SU(4) electrons at fillings 1/5, 9/10 and 3/2 of graphene's N = 2 Landau level, with Rytova–Keldysh screening

Electrons with four degenerate flavours on the infinite plane are confined to graphene's N = 2 Landau level, with ν particles per flux quantum. Lengths are in magnetic lengths ℓ, and energies in e²/ℓ. The sheet is polarizable, with screening length 5. The pair potential is v(r) = ∫₀^∞ exp(−z) dz/√(r² + 25z²), with transform v̂(k) = 2π/(k(1 + 5k)). The level's form factor is F = 1 − (3/4)x + (1/16)x², with x = k². We bound ε, the least interaction energy per particle less the uniform mean field, over all flavour states, in this projected model.

Bounds are rounded outwards: lower ones and their terms down, and upper ones (the trial states' energies) up. Gaps and percentages come from the printed numbers.

The guiding centres Rⱼ have a structure factor s = ⟨|Σⱼ exp(ik·Rⱼ)|²⟩/N ≥ 0, averaged over angles and without the mean density's peak. Write x = k² and [f] = ∫s f exp(−x/2) dx. A particle has on average aₘ = 2ν − 2(−1)ᵐ + [Lₘ] ≥ 0 partners of relative angular momentum m, with Laguerre's Lₘ(x). Swapping a pair's flavours gives −(−1)ᵐ, so the SU(4) generators' structure factor, also nonnegative, has moments [Lₘ]′ = 15/2 − (5/4)aₘ for even m and −15/2 + (3/4)aₘ for odd m. With U = (1 − (3/4)x + (1/16)x²)² v̂/(4π), ε = ε₀ + [U]/2, where ε₀ = −½∫U exp(−x/2) dx = −0.1348671, rounded down. Since s ≥ 0, any W ≤ U has [W] ≤ [U], and any Y ≥ 0 has [Y] ≥ 0. A certificate is a W whose moment the constraints bound from below. Interval arithmetic proves each inequality for all x > 0.

ν = 1/5.
W = 0.0104715L₀ + 0.00303625L₁ + 0.00563775L₂ + 0.00489025L₃ + 0.00257575L₄ + 0.00074725L₅ = 0.02735875 − 0.04302175x + 0.0432355x²/2 − 0.02266575x³/6 + 0.006312x⁴/24 − 0.00074725x⁵/120 ≤ U
Y = 0.000002L₀ − 0.000001L₁ + 0.000001L₂ − 0.000001L₃ + 0.000001L₄ − 0.000001L₅ = 0.000001 + 0.000003x − 0.000006x²/2 + 0.000007x³/6 − 0.000004x⁴/24 + 0.000001x⁵/120 ≥ 0

x | 0.5 | 1 | 1.5 | 2.5 | 4 | 5.7 | 9.5 | 13.8
U | 0.06398 | 0.00814 | 0.00001 | 0.00833 | 0.02273 | 0.02507 | 0.00232 | 0.04480
W | 0.01080 | 0.00243 | 7×10⁻⁷ | 0.00556 | 0.02034 | 0.02506 | −0.00888 | 0.04440
Y | 2×10⁻⁶ | 2×10⁻⁶ | 2×10⁻⁶ | 2×10⁻⁶ | 0.00001 | 0.00001 | 0.00005 | 0.00066

So [W] − [Y]′ = 0.01997 − 0.0547175ν + 0.010474a₀ + 0.003037a₁ + 0.005639a₂ + 0.004891a₃ + 0.002577a₄ + 0.000748a₅, and ε ≥ −0.13487 + 0.00451 = −0.13036.

ν = 9/10. No short certificate was found that gains much.

ν = 3/2. No short certificate was found that gains much.

Upper bounds come from Hartree–Fock states with full flavours and one partly filled. Uniform occupation f of a flavour gives its particles fε₀.

State | ν = 1/5 | ν = 9/10 | ν = 3/2
uniform occupation | −0.0269 | −0.12138 | −0.11238
stripes | −0.1117 (period 6.1) | −0.13079 (period 7.6) | −0.13143 (period 5.7)
triangular Wigner crystal | −0.1231 | −0.13264 (of holes) | −0.13104
triangular crystal of 2-particle bubbles | −0.1148 | −0.12944 (of holes) | −0.13181
triangular crystal of 3-particle bubbles | −0.0964 | – | −0.13189
triangular crystal of 4-particle bubbles | – | – | −0.13133

Optimized lower bounds follow, first from the pair constraints up to a given m, and last with one group of them left out.

Constraints | ν = 1/5 | ν = 9/10 | ν = 3/2 | Time
s ≥ 0 alone | −0.1349 | −0.13487 | −0.13487 | –
m ≤ 1 | −0.1349 | −0.13487 | −0.13487 | 0.05 s
m ≤ 3 | −0.1333 | −0.13487 | −0.13487 | 0.05 s
m ≤ 5 | −0.1304 | −0.13487 | −0.13487 | 0.06 s
m ≤ 7 | −0.1299 | −0.13487 | −0.13487 | 0.07 s
m ≤ 11 | −0.1299 | −0.13487 | −0.13487 | 0.1 s
m ≤ 15 | −0.1299 | −0.13487 | −0.13487 | 0.1 s
m ≤ 19 | −0.1298 | −0.13487 | −0.13487 | 0.2 s
m ≤ 18 without aₘ ≥ 0 | −0.1349 | −0.13487 | −0.13487 | –
m ≤ 19 without the flavour channel | −0.1298 | −0.13487 | −0.13487 | –

With gaps relative to the best trial energy:
At ν = 1/5, −0.1298 ≤ ε ≤ −0.1231 (5.4%); at maximal polarization, the pair constraints of the one partly filled flavour give no better bound.
At ν = 9/10, −0.13487 ≤ ε ≤ −0.13264 (1.7%); at maximal polarization, the pair constraints of the one partly filled flavour give ε ≥ −0.13298.
At ν = 3/2, −0.13487 ≤ ε ≤ −0.13189 (2.3%); at maximal polarization, the pair constraints of the one partly filled flavour give ε ≥ −0.13469.